Lowest level of a pentomino with free and attractive walls

A · ·
B C D
E · ·

In the union of these 5 unit squares, a particle has the energy ∫|∇ψ|² + ∮αψ², so that ∂ψ/∂n + αψ = 0 on the boundary. Here α = −1 along the right of A; and α = 0 (free, or Neumann) on every other wall. Bound the lowest eigenvalue λ, in the continuum. Also bound s = ∫ψ² over the wall with α = −1, for the normalized ground state.

Bounds are rounded outwards (lower ones down, upper ones up). Gaps and the bounds on s come from the printed numbers.

A constant ψ gives λ ≤ (−1×1)/5 = −1/5. Along a straight run of squares, the energy per unit probability is at least the lowest level of an interval with the same length and end coefficients.

direction | runs | length | α at the ends | level ≥
along x | A | 1 | −1, 0 | −1.440
along x | BCD | 3 | 0, 0 | 0
along x | E | 1 | 0, 0 | 0
along y | ABE | 3 | 0, 0 | 0
along y | C, D | 1 | 0, 0 | 0

No square's two runs are cheaper than A's, so slicing gives λ ≥ −1.44.

From above, try a piecewise bilinear ψ with these corner values:

10 20  ·  ·
 9 10  5  4
 6  6  5  4
 5  5  ·  ·

Summed over A to E, ∫|∇ψ|² = (444 + 76 + 94 + 6 + 6)/6 = 313/3 and ∫ψ² = (5604 + 2200 + 1564 + 732 + 1092)/36 = 2798/9. The integral of ψ² is 700/3 where α = −1. So λ ≤ −1161/2798 ≤ −0.4149.

Hersch's method gives each shared edge its own number p, and adds p∫ψ² over that edge to the energy on one side and −p∫ψ² on the other, which changes nothing in total. Each square then separates into intervals with these Robin coefficients at their ends (α at walls), and λ is at least the lowest square's level. The table gives each interval's two coefficients and its ground state, with rounded constants and coordinates measured within the square, and adds up the exact levels, each rounded down.

square | x ends: ground state | y ends: ground state | level ≥
A | (0, −1): cosh(1.20x) | (1, 0): cos(0.860(1−y)) | −1.440 + 0.740 = −0.700
B | (0, 0.7): cos(0.751x) | (0.5, −1): cosh(1.09y + 0.50) | 0.563 − 1.184 = −0.621
C | (−0.7, 0.5): cosh(0.767(1−x) + 0.78) | (0, 0): 1 | −0.588
D | (−0.5, 0): cosh(0.772(1−x)) | (0, 0): 1 | −0.596
E | (0, 0): 1 | (0, −0.5): cosh(0.772y) | −0.596

Hence λ ≥ −0.700, set by A. Subdividing tightens this. Each row below uses the optimal p on its grid for the lower bound, and Rayleigh–Ritz with piecewise biquadratic functions for the upper one. Graded parts grow as 1:3:5:… from both ends.

parts per side | numbers p | functions | lower | upper | gap/(−upper) | time
1 | 4 | 33 | −0.673 | −0.570 | 18% | 7 ms
2 equal | 28 | 105 | −0.628 | −0.584 | 7.5% | 10 ms
4 graded | 136 | 369 | −0.604 | −0.591 | 2.2% | 20 ms
8 graded | 592 | 1377 | −0.5958 | −0.5926 | 0.54% | 60 ms
16 graded | 2464 | 5313 | −0.59365 | −0.59283 | 0.14% | 0.2 s

If α = −1 is changed to β, the old ground state shows that the new level is at most −0.59283 + (β + 1)s.

β | lower | upper | hence
−1.5 | −1.4737 | −1.4706 | s ≤ 1.77
−1.1 | −0.7307 | −0.7289 | s ≤ 1.38
−0.9 | −0.4763 | −0.4751 | s ≥ 1.16
−0.5 | −0.16478 | −0.16451 | s ≥ 0.856

The best biquadratic trial state has s = 1.27.